Moment hierarchy for the spin-1/2 anisotropic XY model in a field on the rectangular lattice, J = (1, 0.6), η = 0.5, h = 1.2

Spins 1/2 with Pauli matrices X, Y, Z sit on the infinite rectangular lattice (a square lattice of coupled chains). Its 2D cell has one site (A), and A(1,0) is A shifted by (1,0) cells. Each cell's two bonds form two symmetry classes:
class 1, J₁ = 1: A–A(1,0) (making chains)
class 2, J₂ = 0.6: A–A(0,1) (making chains)
H = Σ J (XᵢXⱼ + η YᵢYⱼ) − h Σ Zᵢ counts each bond once, with η = 0.5 and h = 1.2. Bound the ground-state energy per site, e.

Bounds and proved ranges are rounded outwards (lower ends down, upper ends up), and a tiny safety margin can shift even round values. Gaps and percentages come from the printed numbers.

Let x₁, x₂ be the means of ⟨XX⟩ over each class, y₁, y₂ those of ⟨YY⟩ over each class and m that of ⟨Z⟩ over the sites. Then e = x₁ + 0.6 x₂ + 0.5 y₁ + 0.3 y₂ − 1.2 m. Squares give a first bound. Products are symmetrized, so that anticommuting strings cancel, and a string outside H is bounded by ±1.
Call A site 0 and A(1,0), A(−1,0), A(0,1), A(0,−1) sites 1 to 4, with T₁ = X₀X₁+X₀X₂, T₂ = X₀X₃+X₀X₄, T₃ = Y₀Y₁+Y₀Y₂, T₄ = Y₀Y₃+Y₀Y₄ and T₅ = Z₀. For V = −1.82 − 0.42 T₁ − 0.25 T₂ − 0.21 T₃ − 0.13 T₄ + T₅,
  0 ≤ V² = 3.3124 + 1.5288 T₁ + 0.91 T₂ + 0.7644 T₃ + 0.4732 T₄ − 3.64 T₅ + 0.1764 T₁² + 0.21 T₁T₂ + 0.1764 T₁T₃ + 0.1092 T₁T₄ − 0.84 T₁T₅ + 0.0625 T₂² + 0.105 T₂T₃ + 0.065 T₂T₄ − 0.5 T₂T₅ + 0.0441 T₃² + 0.0546 T₃T₄ − 0.42 T₃T₅ + 0.0169 T₄² − 0.26 T₄T₅ + T₅².
On average T₁ = 2x₁, T₂ = 2x₂, T₃ = 2y₁, T₄ = 2y₂, T₅ = m, T₁² ≤ 4, T₁T₂ ≤ 4, T₁T₃ ≤ 2, T₁T₄ = 0, T₁T₅ = 0, T₂² ≤ 4, T₂T₃ = 0, T₂T₄ ≤ 2, T₂T₅ = 0, T₃² ≤ 4, T₃T₄ ≤ 4, T₃T₅ = 0, T₄² ≤ 4, T₄T₅ = 0 and T₅² = 1, so 3.0576 x₁ + 1.82 x₂ + 1.5288 y₁ + 0.9464 y₂ − 3.64 m ≥ −7.0532.
Multiplying by 0.3271 gives e ≥ −2.30711 + R, with the remainder R = −0.00015 x₁ + 0.00468 x₂ − 0.00008 y₁ − 0.00957 y₂ − 0.00936 m (rounded away from zero). Since x₁ ≤ 1, x₂ ≥ −1, y₁ ≤ 1, y₂ ≤ 1 and m ≤ 1, R ≥ −0.02384. So e ≥ −2.3310.

Any state bounds e from above. These repeat a unit along the given cell vectors, perhaps with commuting or disjoint gates on top, so that interval arithmetic can evaluate them on the infinite lattice.
optimized unit | repeated by | e ≤
two unentangled spins | (1,1) (1,−1) | −1.825 + 10⁻⁶
two spins with 4 commuting gates exp(−iθSᶻSᶻ), one a bond, in local axes | (1,1) (1,−1) | −1.8437
one 14-site cluster | (4,−2) (1,3) | −1.8398
one 14-site cluster joined by two 4-site and one 3-site gate | (4,−2) (1,3) | −1.8447

The matrix ⟨P†Q⟩ over any list of operators is positive semidefinite in every state. A ground state averaged over symmetries keeps its energy, so entries can be equated under translations and 4 point operations, and many vanish or coincide by spin symmetries and time reversal. Optimizing over the remaining entries, or moments, is a semidefinite program, whose dual certificate is verified in interval arithmetic. The list is centred on A, with 1 included, and reach is the sum of an operator's sites' distances from the centre, in bonds. For example, with A, A(1,0), A(0,1), A(−1,0) as sites 0 to 3, the matrix's real part includes
P \ Q | X₀ | X₁ | X₂ | iZ₀Y₂ | iZ₀Y₃
X₀ | 1 | x₁ | x₂ | y₂ | y₁
X₁ | x₁ | 1 | ⟨X₁X₂⟩ | 0 | 0
X₂ | x₂ | ⟨X₁X₂⟩ | 1 | −⟨Z₀Z₂⟩ | 0
iZ₀Y₂ | y₂ | 0 | −⟨Z₀Z₂⟩ | 1 | ⟨Y₂Y₃⟩
iZ₀Y₃ | y₁ | 0 | 0 | ⟨Y₂Y₃⟩ | 1

rung | operators added (how many) | moments | e ≥ | relative gap to −1.8447 | uncertified x₁, x₂, y₁, y₂, m | seconds
1 | X, Y, Z to reach 1 (15); H's own bond strings to reach 1 (8) | 24 | −1.9709 | 6.8% | −0.81, −0.80, −0.36, −0.33, 0.34 | <0.1
2 | X, Y, Z to reach 3 (75); H's own bond strings to reach 3 (32) | 198 | −1.9671 | 6.6% | −0.81, −0.81, −0.35, −0.35, 0.33 | <0.1
3 | other Pauli strings on bonds to reach 1 (28) | 297 | −1.8550 | 0.56% | −0.85, −0.84, −0.12, −0.07, 0.35 | 0.1
4 | products of spins two steps apart to reach 2 (126) | 829 | −1.8488 | 0.22% | −0.85, −0.85, −0.10, −0.06, 0.35 | 0.5
5 | three-spin products to reach 2 (162) | 1297 | −1.8476 | 0.16% | −0.85, −0.85, −0.10, −0.05, 0.35 | 2
6 | X, Y, Z to reach 4 (123); H's own bond strings to reach 5 (72); other Pauli strings on bonds to reach 3 (112); three-spin products to reach 4 (594) | 6488 | −1.8460 | 0.070% | −0.85, −0.85, −0.09, −0.05, 0.35 | 69
Three-spin products live on connected triples.

Starting from rung 5's −1.8476, each group of operators is either dropped or extended by one shell, and the extensions' gains were used to choose rung 6:
operators | e ≥ if dropped | next reach (how many) | moments | e ≥ if extended
X, Y, Z | −1.8481 | 4 (123) | 2106 | −1.8473
H's own bond strings | −1.8482 | 5 (72) | 2025 | −1.8470
other Pauli strings on bonds | −1.8479 | 3 (112) | 1890 | −1.8468
products of spins two steps apart | −1.8497 | not run | – | –
three-spin products | −1.8488 | 3 (486) | 2815 | −1.8463
Dropping products of spins two steps apart costs most, 0.0021 or 72% of that rung's gap. Of the extensions that were run, that of three-spin products gains most, 0.0013 or 45% of that rung's gap. Adding other Pauli strings on bonds gained 0.1121 at first, but only 0.0003 of that is lost by dropping them now.

Rung 6 raises the −2.3310 worked out above to −1.8460, with a separate certificate that isn't printed. So −1.8460 ≤ e ≤ −1.8447. Diagonalizing 16 sites with periods (4,0) (0,4) gives an uncertified −1.8459. Minimizing and maximizing a mean under rung 5 and e ≤ −1.8447 bounds it too.
symmetry-averaged mean | rung 6, uncertified | best trial state | proved range
x₁ | −0.854 | −0.855 | −0.883 to −0.818
x₂ | −0.854 | −0.856 | −0.882 to −0.817
y₁ | −0.090 | −0.085 | not run
y₂ | −0.050 | −0.044 | not run
m | 0.350 | 0.350 | 0.308 to 0.393
XX on A–A(1,1) (2 steps) | 0.856 | not run | 0.820 to 0.884
XX on A–A(2,0) (2 steps) | 0.856 | not run | 0.821 to 0.884
XX on A–A(2,1) (3 steps) | −0.856 | not run | −0.886 to −0.819
XX on A–A(1,2) (3 steps) | −0.856 | not run | not run
XX on A–A(2,2) (4 steps) | 0.857 | not run | not run

At other values of h, rung 5 and a state with commuting gates, its repeating unit and angles chosen afresh for each row, give these bounds, beside some of the rung's uncertified means:
h | e ≥ | e ≤ | relative gap | m | XX on A–A(1,1)
0.45 | −1.6691 | −1.6652 | 0.23% | 0.13 | 0.95
0.7 | −1.7102 | −1.7063 | 0.23% | 0.20 | 0.93
0.95 | −1.7695 | −1.7656 | 0.22% | 0.27 | 0.90
1.45 | −1.9449 | −1.9411 | 0.20% | 0.43 | 0.80
1.7 | −2.0626 | −2.0584 | 0.20% | 0.51 | 0.72
2.2 | −2.3578 | −2.3563 | 0.064% | 0.66 | 0.54